Weighted clusters for the spin-1/2 Heisenberg model on the staggered dimer cubic lattice, J = (0.2, 0.8, 1)

Spins 1/2 sit on the infinite staggered dimer cubic lattice. Its 3D cell has two sites (A1, A2), and A2(−1,1,1) is A2 shifted by (−1,1,1) cells. Each cell's six bonds form three symmetry classes:
class 1, J₁ = 0.2: A1–A2 (making dimers)
class 2, J₂ = 0.8: A1–A2(−1,1,1) (making dimers)
class 3, J₃ = 1: A1–A2(−1,0,0), A1–A2(0,0,1), A1–A2(−1,1,0), A1–A2(0,1,1) (making sheets)
H = Σ J Sᵢ·Sⱼ counts each bond once, with ħ = 1. Bound the ground-state energy per site, e.

Bounds are rounded outwards (lower ones down, upper ones up). Gaps and percentages come from the printed numbers.

Let c₁, c₂, c₃ be the means of ⟨S·S⟩ over each class. Then e = 0.1 c₁ + 0.4 c₂ + 2c₃. Adding angular momenta shows c₁ + 4c₃ ≥ −7/4 on a five-arm star (A1, A2, A2(−1,0,0), A2(0,0,1), A2(−1,1,0), A2(0,1,1)) and c₂ + 4c₃ ≥ −7/4 on a five-arm star (A1, A2(−1,0,0), A2(0,0,1), A2(−1,1,0), A2(0,1,1), A2(−1,1,1)). Multiplying by 0.1 and 0.4 and summing gives e ≥ −0.8750.

Any state bounds e from above. These repeat a unit along the given cell vectors, perhaps with commuting or disjoint gates on top, so that interval arithmetic can evaluate them on the infinite lattice.
optimized unit | repeated by | e ≤
two unentangled spins | (1,0,0) (0,1,0) (0,0,1) | −0.625 + 10⁻⁶
two spins with 6 commuting gates exp(−iθSᶻSᶻ), one a bond, in local axes | (1,0,0) (0,1,0) (0,0,1) | −0.7532
one 16-site cluster | (2,0,0) (1,−2,0) (0,1,2) | −0.7139
one 16-site cluster joined by four 4-site gates | (2,−2,0) (1,1,0) (1,0,2) | −0.7494

For Anderson's cluster bound, spread one cell's total couplings, 0.2 for c₁, 0.8 for c₂ and 4 for c₃, over the matching terms in a cluster, to make an operator W. Averaged over its symmetry copies, ⟨W⟩ = 2e in the ground state, so e ≥ λ/2 for its lowest eigenvalue λ. The weights can be tuned, and other terms added with weights that cancel over equivalent places, since neither changes that average. These are six of 50 clusters tried with tuned weights, each the best trade-off of bound and simplicity in its size range, except V, picked as a weaker contrast:
I, a class-3 bond with four of its ten neighbours: A1, A2(−1,0,0), A1(−1,0,0), A2(−1,1,1), A1(0,−1,0), A1(−1,0,−1)
II, A1 with its six neighbours and one further site: A1, A2(−1,1,1), A2, A1(−1,1,1), A2(−1,0,0), A2(0,0,1), A2(−1,1,0), A2(0,1,1)
III, A1 with its six neighbours and four further sites: A1, A2(−1,1,1), A2, A2(−1,0,0), A2(0,0,1), A2(−1,1,0), A2(0,1,1), A1(−1,0,0), A1(0,0,1), A1(−1,1,0), A1(0,1,1)
IV, a class-2 bond with its ten neighbours: A1, A2(−1,1,1), A2, A1(−1,1,1), A1(−1,0,0), A1(0,0,1), A2(−1,0,0), A2(0,0,1), A1(−1,1,0), A1(0,1,1), A2(−1,1,0), A2(0,1,1)
V, a class-1 bond with its ten neighbours: A1, A2, A1(1,−1,−1), A2(−1,1,1), A1(1,0,0), A1(0,0,−1), A2(−1,0,0), A2(0,0,1), A1(1,−1,0), A1(0,−1,−1), A2(−1,1,0), A2(0,1,1)
VI, a class-2 bond with its ten neighbours and two further sites: A1, A2(−1,1,1), A2, A1(−1,1,1), A1(1,−1,−1), A2(−2,2,2), A1(−1,0,0), A1(0,0,1), A2(−1,0,0), A2(0,0,1), A1(−1,1,0), A1(0,1,1), A2(−1,1,0), A2(0,1,1)

The table has certified lower bounds on e, with the number of free weights in brackets. The gap is from a row's best bound to the best trial state's energy, relative to that energy's magnitude, 0.7532.
cluster | sites | bonds by class | equal weights | tuned weights | added pair terms | added four-site terms | gap | seconds
I | 6 | 1+1+4 | −1.0721 | −1.0262 (2) | −1.0244 (4) | −1.0243 (5) | 36% | 0.1
II | 8 | 2+1+4 | −0.8710 | −0.8603 (1) | −0.8572 (3) | none free | 14% | 0.3
III | 11 | 5+1+8 | −0.8725 | −0.8499 (2) | −0.8497 (6) | −0.8497 (48) | 13% | 0.7
IV | 12 | 6+1+8 | −0.8688 | −0.8499 (1) | −0.8497 (2) | none free | 13% | 0.5
V | 12 | 1+6+8 | −0.8911 | −0.8602 (1) | −0.8567 (2) | none free | 14% | 0.7
VI | 14 | 6+3+8 | −0.9976 | −0.8491 (2) | −0.8470 (4) | not run | 12% | 2
On VI, tuned weights close 61% of the gap from −0.9976 and added pair terms 0.86%. The 11 sites of III beat the 12 of V by 0.007.

Number the sites of III from 1 to 11. Each row's terms share its weight evenly.
for | terms | equal weight | mean in a ground state of that W | tuned weight
c₁ | 1–3 | 0.04 | −0.089 | 0.46
c₁ | 4–8, 5–9, 6–10, 7–11 | 0.16 | −0.387 | −0.26
c₂ | 1–2 | 0.8 | −0.313 | 0.8
c₃ | 1–4, 1–5, 1–6, 1–7 | 2 | −0.357 | 3.57
c₃ | 2–8, 2–9, 2–10, 2–11 | 2 | −0.357 | 0.43
Equal weights let c₁ be −0.387 on 4–8 but −0.089 on the equivalent 1–3. Tuning gives these two terms the weights −0.065 and 0.46, and both means become −0.255 in a mixture of the tuned W's lowest states. For total Sᶻ = 1/2, 3/2, 5/2, 7/2, 9/2, W's lowest levels are −1.6997, −1.6996, −1.6968, −1.6843, −1.5862, and no other sector goes below the least of them. With these rounded weights, interval Cholesky factorization proves W ≥ −1.6997, so e ≥ −0.8499.

The best lower bound is the table's entry for VI with added pair terms, whose certificate isn't printed. So −0.8470 ≤ e ≤ −0.7532, which is 0.1282 to 0.2220 below the unentangled state's −0.625. Quantum Monte Carlo on 1024 sites at temperature 1/40 gives an uncertified −0.7703 ± 0.0001, 82% of the way from the lower bound to the upper.
uncertified mean | optimum of cluster VI | best trial state | difference × coefficient in e
c₁ | −0.2451 | −0.2176 | 0.0028
c₂ | −0.3043 | −0.2808 | 0.0094
c₃ | −0.3504 | −0.3096 | 0.0816
The last column adds up to 0.0938, which is cluster VI's gap.

Retuning cluster IV, without added terms, at other values of J₂ gives these bounds, beside its uncertified means:
J₂ | e ≥ | c₁ | c₂ | c₃
0.2 | −0.7788 | −0.21 | −0.15 | −0.37
0.4 | −0.7969 | −0.24 | −0.21 | −0.37
0.6 | −0.8212 | −0.25 | −0.27 | −0.36
1 | −0.8823 | −0.26 | −0.34 | −0.34
1.2 | −0.9184 | −0.25 | −0.38 | −0.33
1.6 | −1.0007 | −0.25 | −0.44 | −0.31
Used as a trial state at another J₂, the original ground state has energy e + (0.5 c₂)(J₂ − 0.8), which can't be below that row's bound. Since e ≤ −0.7532, J₂ = 1.6 gives c₂ ≥ (−1.0007 + 0.7532)/0.4 ≥ −0.619 and J₂ = 0.2 gives c₂ ≤ (−0.7788 + 0.7532)/(−0.3) ≤ 0.086.